Two-sided Dirac bounds for a quark with scalar confinement

In the continuum in two dimensions (ħ = c = 1, unit mass), the radial Dirac equations are G′ + κG/r = (1 + S + E − V)F and F′ − κF/r = (1 + S − E + V)G, with V = −0.3/r and S = 2r. The less singular solution is taken at r = 0. Bound the lowest level above −1 for κ = −1/2, κ = −3/2 and κ = 1/2. Errors are relative to E.

Bounds are rounded outwards (lower ones down, upper ones up). Errors come from the printed numbers.

Eliminating F shows that Q = ∫[(G′ + κG/r)²/(1 + S + E − V) + (1 + S − E + V)G²] dr vanishes on an eigenfunction. Its denominator is positive for E > −1, as V ≤ S. Completing the square with any guess y(r) for −F/G gives Q ≥ ∫(1 + y²)(L − E)G² dr, where L = V + ((1 + S)(1 − y²) + y′ − 2κy/r)/(1 + y²). So E ≥ inf L. Since Q falls as E rises, any G with Q < 0 at a trial energy puts a level below it (Talman's minimax). Averages are taken in G². From a simple start, and with coefficients from convex optimization, each step adds the term that does best and can be rounded and proved in interval arithmetic, with near ties going to the shorter formula. A few of the others, picked by rank, are compared with it, using unrounded and uncertified optima. The tables give L at a few radii, the lower bound's error, and the time to round and prove it. Errors are measured from the middle of a validated node count's interval.

Take κ = −1/2.
1. With y = 0.5, L = V + (0.75(1 + S) + 0.5/r)/1.25 ≥ 1.29, tightest at r ≈ 0.29.
2. Adding r e^(−0.5r) removes 98% of the error. That gain would be 89% as large with r/(4 + r²) and 34% with 1/(0.1 + r). With y = 0.337 + 0.4607r e^(−0.5r), y′ + y/r = 0.337/r + 0.23035(4 − r)e^(−0.5r) and L ≥ 1.5836, tightest at r ≈ 0.15 and 0.69.
3. Adding r e^(−5r) removes 53% of the error. That gain would be 93% as large with r/√(0.04 + r²) and 40% with r/(0.0004 + r²). With y = 1/3 + 0.465r e^(−0.5r) + 0.025r e^(−5r), y′ + y/r = 1/(3r) + 0.2325(4 − r)e^(−0.5r) + 0.025(2 − 5r)e^(−5r) and L ≥ 1.5863, tightest at r ≈ 0.16 and 0.65.
4. Adding e^(−10r) removes 29% of the error. That gain would be 65% as large with r/(2 + r) and 18% with 1/(0.02 + r). With y = 0.32 + 0.4895r e^(−0.5r) + 0.123r e^(−5r) + 0.014e^(−10r), y′ + y/r = 0.32/r + 0.24475(4 − r)e^(−0.5r) + 0.123(2 − 5r)e^(−5r) + 0.014(1/r − 10)e^(−10r) and L ≥ 1.587, tightest at r ≈ 0.058, 0.30 and 0.69.
A node count gives 1.58871 < E < 1.58872.
step | L(0.03) | L(0.17) | L(0.39) | L(0.72) | L(1) | error | time
1 | 3.97 | 1.39 | 1.32 | 1.60 | 1.90 | 19% | 20 ms
2 | 1.6338 | 1.5839 | 1.5868 | 1.5838 | 1.5958 | 0.32% | 0.1 s
3 | 1.5906 | 1.5863 | 1.5875 | 1.5867 | 1.5995 | 0.15% | 0.2 s
4 | 1.5897 | 1.5877 | 1.5873 | 1.5871 | 1.5950 | 0.11% | 0.3 s
G = √r e^(−2.3r) has ⟨V + S⟩ = −587/1150 ≈ −0.51043 and ⟨2.3²/(2.632 + S − V)⟩ ≈ 1.14224, whose sum is below 0.632, so E ≤ 1.632 (2.7%). The Schrödinger equation gives about 2.444, rest mass included, which these bounds exclude even without the node count.

Take κ = −3/2.
1. With y = 0.4, L = V + (0.84(1 + S) + 1.2/r)/1.16 ≥ 2.78, tightest at r ≈ 0.71.
2. Adding e^(−r) removes 96% of the error. That gain would be 98% as large with r/(4 + r²). With y = 0.62 − 0.5189e^(−r), y′ + 3y/r = 1.86/r + 0.5189(r − 3)e^(−r)/r and L ≥ 3.0124, tightest at r ≈ 0.85.
3. Adding 1/(2 + r) removes 91% of the error. That gain would be 89% as large with e^(−0.5r). With y = 0.94 − 0.167e^(−r) − 1.33445/(2 + r), y′ + 3y/r = 2.82/r + 0.167(r − 3)e^(−r)/r − 2.6689(3 + r)/(r(2 + r)²) and L ≥ 3.02151, tightest at r ≈ 0.43 and 1.1.
A node count gives 3.022397 < E < 3.022398.
step | L(0.2) | L(0.48) | L(0.77) | L(1.1) | L(2) | error | time
1 | 4.69 | 2.95 | 2.79 | 2.98 | 3.99 | 8.0% | 10 ms
2 | 3.0265 | 3.0232 | 3.0132 | 3.0208 | 3.216 | 0.33% | 0.1 s
3 | 3.0334 | 3.02160 | 3.02213 | 3.02152 | 3.0404 | 0.029% | 0.2 s
G = r^(3/2) e^(−2.5r) has ⟨V + S⟩ ≈ 1.10000 and ⟨2.5²/(4.115 + S − V)⟩ ≈ 1.01389, whose sum is below 2.115, so E ≤ 3.115 (3.1%). G = r^(3/2) e^(−4.4√(r² + 1.44)) has ⟨V + S⟩ ≈ 1.110869 and ⟨(4.4r/√(1.44 + r²))²/(4.0255 + S − V)⟩ ≈ 0.914556, whose sum is below 2.0255, so E ≤ 3.0255 (0.10%).

Take κ = 1/2.
1. With y = −0.5, L = V + (0.75(1 + S) + 0.5/r)/1.25 ≥ 1.29, tightest at r ≈ 0.29.
2. Adding r/(0.2 + r) removes 97% of the error. That gain would be 91% as large with r/√(0.25 + r²). With y = −2.87 + 3.59r/(0.2 + r), y′ − y/r = 2.87/r − 3.59r/(0.2 + r)² and L ≥ 2.933, tightest at r ≈ 0.092 and 0.70.
3. Adding r e^(−2r) removes 87% of the error. That gain would be 87% as large with e^(−0.5r). With y = −2.823 + 3.623r/(0.2 + r) − 0.37r e^(−2r), y′ − y/r = 2.823/r − 3.623r/(0.2 + r)² + 0.74r e^(−2r) and L ≥ 2.9728, tightest at r ≈ 0.20 and 0.49.
A node count gives 2.97893 < E < 2.97894.
step | L(0.06) | L(0.29) | L(0.63) | L(1) | L(2) | error | time
1 | 2.34 | 1.29 | 1.51 | 1.90 | 3.05 | 57% | 10 ms
2 | 2.953 | 2.992 | 2.937 | 2.984 | 3.466 | 1.5% | 0.2 s
3 | 3.0541 | 2.9736 | 2.9732 | 2.9733 | 3.0734 | 0.21% | 0.3 s
G = r^(3/2) e^(−2.7r) has ⟨V + S⟩ = 1271/1350 ≈ 0.94148 and ⟨(2/r − 2.7)²/(4.047 + S − V)⟩ ≈ 1.10512, whose sum is below 2.047, so E ≤ 3.047 (2.3%).

Without the node counts, the best bounds above put E(−3/2) − E(−1/2) between 1.389 and 1.439, and E(1/2) − E(−3/2) between −0.053 and 0.026, which leaves the sign of this spin–orbit splitting open.